Ground-state bootstrap of a pair of double wells

On the whole of ℝ², with ħ = 1, H = ½(p_x² + p_y²) + V and
  V = −(x² + y²) + 0.25(x⁴ + y⁴) + (x − y)².
Bound the ground energy E₀ on both sides.

Bounds, including derived ones, are rounded outwards (lower ones down, upper ones up). Widths and growth factors come from the printed numbers, and keep two significant digits.

Expanded, V = 0.25x⁴ + 0.25y⁴ − 2xy. The ground state is invariant under (x, y) → (−x, −y) and (x, y) → (y, x). The partial derivatives of V are
  V_x = x³ − 2y
  V_y = y³ − 2x
Stationarity, ⟨[H, O]⟩ = 0, gives
  O = xp_x: ⟨p_x²⟩ = ⟨x⁴⟩ − 2⟨xy⟩
So E₀ = ⟨ε⟩, with ε = 0.75x⁴ + 0.75y⁴ − 4xy.

Every state has ⟨O†O⟩ ≥ 0, and the ground state also has ⟨O†[H, O]⟩ ≥ 0, as O cannot lower its energy. For O = ∂_x + W, with a polynomial W, these are ⟨P⟩ ≥ 0 and ⟨N⟩ ≥ 0, where
  P = xV_x + W² − W_x, N = ½V_xx − 2WV_x + 0.5|∇W|², and likewise in the other variables.

From below:
  O = ∂_x + 1.1x − 0.9y: P₁ = x⁴ + 1.21x² − 3.98xy + 0.81y² − 1.1
  O = ∂_y − 0.9x + 1.1y: P₂ = y⁴ + 0.81x² − 3.98xy + 1.21y² − 1.1
  ε − 0.5P₁ − 0.5P₂ = 0.25x⁴ + 0.25y⁴ − 1.01x² − 0.02xy − 1.01y² + 1.1
This equals −1.03 + Σ vᵀGv, where the positive pivots of G's Gaussian elimination show that it is a sum of squares:
  v = (y², x², 1), G = [0.25, 0, −0.511; 0, 0.25, −0.511; −0.511, −0.511, 2.13], pivots ≈ 0.25, 0.25, 0.041
  v = (y, x), G = [0.012, −0.01; −0.01, 0.012], pivots ≈ 0.012, 0.0037
Hence E₀ ≥ −1.03.

From above:
  O = ∂_x + 1.4x − 0.3y: N₃ = −2.8x⁴ + 0.6x³y + 1.5x² + 5.6xy − 1.2y² + 1.025
  O = ∂_y − 0.3x + 1.4y: N₄ = 0.6xy³ − 2.8y⁴ − 1.2x² + 5.6xy + 1.5y² + 1.025
  −ε − 0.343N₃ − 0.343N₄ = 0.2104x⁴ − 0.2058x³y − 0.2058xy³ + 0.2104y⁴ − 0.1029x² + 0.1584xy − 0.1029y² − 0.70315
This equals −0.79 + vᵀGv:
  v = (y², xy, x², 1), G = [0.2104, −0.1029, −0.09, −0.05145; −0.1029, 0.18, −0.1029, 0.0792; −0.09, −0.1029, 0.2104, −0.05145; −0.05145, 0.0792, −0.05145, 0.08685], pivots ≈ 0.21, 0.13, 0.0055, 0.024
Hence E₀ ≤ 0.79.

Give weight 1 to x and y and weight 2 to each momentum. Both conditions, for all O up to a total weight, and stationarity, for products of two such O, form a semidefinite program in the moments. Its least and greatest ⟨H⟩ bound E₀, and its duals are checked exactly. The width between the bounds is relative to the zero-point energy, E₀ − min V ≈ 2.15.

constraints | free moments | lower | upper | width | seconds
⟨V⟩ with position moments only | 5 | −2.0001 | none | — | 0.03
weight 2, without ⟨O†[H, O]⟩ ≥ 0 | 5 | −0.97 | none | — | 0.03
weight 2 (8 operators) | 5 | −0.97 | 0.70 | 0.78 | 0.06
weight 3 (16 operators) | 10 | 0.063 | 0.49 | 0.20 | 0.08
weight 4 (30 operators) | 16 | 0.1425 | 0.220 | 0.036 | 0.1
weight 5 (50 operators) | 25 | 0.145414 | 0.166 | 0.0096 | 0.3
weight 6 (80 operators) | 35 | 0.14550121 | 0.145530 | 1.3×10⁻⁵ | 1
weight 7 (120 operators) | 49 | 0.14550200 | 0.14550203 | 1.4×10⁻⁸ | 2

Trial states give E₀ ≤ 0.28 (Hartree product) and E₀ ≤ 0.14550201 (44 oscillator states a variable). The bootstrap's upper bound passes the first at weight 4.

With constraints left out at weight 6, each bound's distance from the opposite end of the best interval, [0.14550200, 0.14550201], grows by the factor in brackets:

restriction | lower | upper
momenta appear in no product | 0.004 (×1.8×10⁵) | 0.54 (×14000)
no product of two momenta | 0.14536 (×180) | 0.195 (×1800)
⟨O†O⟩ only without momenta | 0.1454986 (×4.3) | 0.1470 (×54)
⟨O†[H, O]⟩ ≥ 0 only to weight 5, stationarity kept | 0.145414 (×110) | 0.166 (×730)
⟨O†O⟩ only to weight 5 | 0.1454989 (×3.9) | 0.14635 (×30)

The same constraints bound other means. The further columns are uncertified.

mean of | certified at weight 6 | a loose optimum at weight 2, without ⟨O†[H, O]⟩ ≥ 0 | Hartree product state
x² | [1.33540, 1.33547] | 2.017 | 1.53
xy | [1.11955, 1.11963] | 1.77 | 1.28
x⁴ | [3.08249, 3.08270] | 4.070 | 3.61
p_x² | [0.84337, 0.84344] | 0.53 | 1.04

The loose optimum has ⟨x⁴⟩/⟨x²⟩² = 1.00, as if |x| took a single value, while the true ratio is in [1.728, 1.729]. The covariance of x and y is in [1.11955, 1.11963], so they are correlated. The variance of x is at least 1.335, so the dipole sum rule makes its polarizability at least 4 × 1.335² ≥ 7.128.